Local-energy lower bounds in the S sector of charges −2, −1, +4 with masses 1, 1, ∞

Particles 1, 2 and 3 have charges −2, −1, +4 and masses 1, 1, ∞, and move in continuous space. With ħ = 1,
H = p₁²/2 + p₂²/2 − 8/r₁ − 4/r₂ + 2/r₁₂,
where r₁ and r₂ are measured from particle 3.
The S sector has L = 0 and even parity. Its continuum starts at E∞ = −32, the 1s energy of the pair (1, 3). Bound the bottom E₁ of its spectrum from below without knowing any higher level, with gaps relative to the binding energy B = E∞ − E₁.

Bounds and the final range are rounded outwards (lower ends down, upper ends up). Gaps come from the printed numbers.

Barta's inequality. Take φ = exp(−S), which needn't be normalizable. Writing ψ = φf gives ⟨H⟩ = ∫ |φ|² Σᵢ|∇ᵢf|²/(2mᵢ) + ⟨Hφ/φ⟩, so E₁ is at least the infimum of the local energy Hφ/φ = V + Σᵢ(ΔᵢS − |∇ᵢS|²)/(2mᵢ). The poles of the potential V cancel if S's slope in each distance is exactly that pair's reduced mass times its attraction, here 1 × 8, 1 × 4 and −0.5 × 2. That gives S₀ = 8r₁ + 4r₂ − r₁₂ and, with θᵢ the angle at particle i,
Hφ/φ = −41 + 8 cos θ₁ + 4 cos θ₂.
This is least on a straight line, since a stationary triangle would need all three cosines' coefficients to share a strict sign. With particle 1, 2 or 3 in the middle it is −45, −37 or −29, so E₁ ≥ −45. Dropping the repulsion gives −40, which is better. From above, 140 Hylleraas terms give E₁ ≤ −34.4789, which sets the scale B ≈ 2.479.

Cubic corrections. Take S = S₀ + P/(ℓ² + r₁² + r₂²) with ℓ = 0.3, where the cubic P leaves those slopes unchanged wherever two particles meet. Hφ/φ is concave in P, so the best P solves a convex problem. Its terms were dropped one at a time, always the one least missed on a sample of triangles. The table admits them in the reverse order, and gives the best bound so far:
term added | E₁ ≥ | gap/B
r₂(r₁² − r₁₂²) | −45 | 4.2
r₁₂² | −42.14 | 3.1
r₁³ | −39.08 | 1.9
r₂³ | −38.81 | 1.7
r₁₂³ | −38.61 | 1.7
[r₁r₂(r₁ + r₂ − r₁₂) + r₁₂(r₁² + r₂²)/2] | −38.3 | 1.5
r₁(r₂² − r₁₂²) | −37.29 | 1.1
r₁² | −36.91 | 0.98
r₂² | −36.63 | 0.87
r₁₂(r₁² − r₂²) | −36.63 | 0.87
With all the terms, ℓ = 0.1 gives −37.05, ℓ = 0.6 gives −36.88 and ℓ = 1 gives −37.4.

Certificates. Clearing denominators turns Hφ/φ − E into a polynomial of degree 11, and its Bernstein coefficients are checked to be nonnegative on boxes of size and shape that cover all triangles, however large. With P's coefficients rounded, which can cost a little,
P = 0.043r₁₂² − 0.65r₂(r₁² − r₁₂²) proves E₁ ≥ −42.15;
P = 0.14r₁₂² − 0.7r₁³ − 0.3r₂³ − 0.37r₂(r₁² − r₁₂²) proves E₁ ≥ −38.93;
P = 0.27r₁² + 0.18r₂² + 0.05r₁₂² − 1.3r₁³ − r₂³ − 0.46r₁₂³ − 0.6r₁(r₂² − r₁₂²) − 0.98r₂(r₁² − r₁₂²) + 0.74[r₁r₂(r₁ + r₂ − r₁₂) + r₁₂(r₁² + r₂²)/2] proves E₁ ≥ −36.69. On a few triangles, the local energy of S₀ compares as follows with that for the last P, whose three parts use the unrounded slopes:
r₁, r₂, r₁₂ | Hφ/φ for S₀ | S's three slopes | V | terms linear in S | quadratic term | Hφ/φ
0.1, 0.2, 0.1 | −45.0 | 8.03, 3.73, −0.635 | −80.0 | 86.5 | −42.3 | −35.8
0.1, 0.2, 0.2 | −35.5 | 8.04, 3.86, −0.494 | −90.0 | 93.3 | −37.4 | −34.1
0.1, 0.5, 0.4 | −45.0 | 7.99, 3.08, −0.0903 | −83.0 | 85.2 | −37.1 | −34.9
0.1, 0.5, 0.6 | −29.0 | 8.06, 3.30, −0.193 | −84.7 | 85.5 | −35.8 | −35.0
0.2, 0.1, 0.1 | −37.0 | 7.63, 4.00, −0.689 | −60.0 | 63.1 | −35.1 | −32.0
0.2, 1, 1 | −36.3 | 7.96, 2.90, 0.0237 | −42.0 | 42.1 | −36.0 | −35.9
0.5, 0.2, 0.4 | −34.9 | 6.75, 4.06, −0.344 | −31.00 | 30.92 | −29.46 | −29.54
0.6, 0.8, 1 | −33.0 | 7.14, 3.38, −0.0617 | −16.3 | 14.3 | −30.8 | −32.8

What holds the cubic bound down at ℓ = 0.3. The dual optimum (uncertified) is a distribution over the triangles where Hφ/φ is least. Each row merges nearby triangles and shows the heaviest:
weight | r₁, r₂, r₁₂
61% | 0.185, 0.398, 0.497
12% | 0.130, 0.130, ≈ 0 (flat)
11% | infinitely large, as ≈ 0 : 1.00 : 1.00 (flat)
9% | infinitely large, as 1.00 : 1.00 : ≈ 0 (flat)
5% | ≈ 0, 0.387, 0.387 (flat)
2% | 0.235, ≈ 0, 0.235 (flat)
< 1% | all others

Higher degrees. Take S = S₀ + P/(ℓ² + r₁² + r₂²)ⁿ, with P of degree 2n + 1 and ℓ from a coarse scan:
n | coefficients | ℓ | E₁ ≥ | gap/B | seconds
1 | 10 | 0.3 | −36.63 | 0.87 | 1
2 | 40 | 0.4 | −34.768 | 0.12 | 7
3 | 98 | 0.3 | −34.5318 | 0.021 | 40
So −34.5318 ≤ E₁ ≤ −34.4789. The binding energy lies between 2.4789 and 2.5318.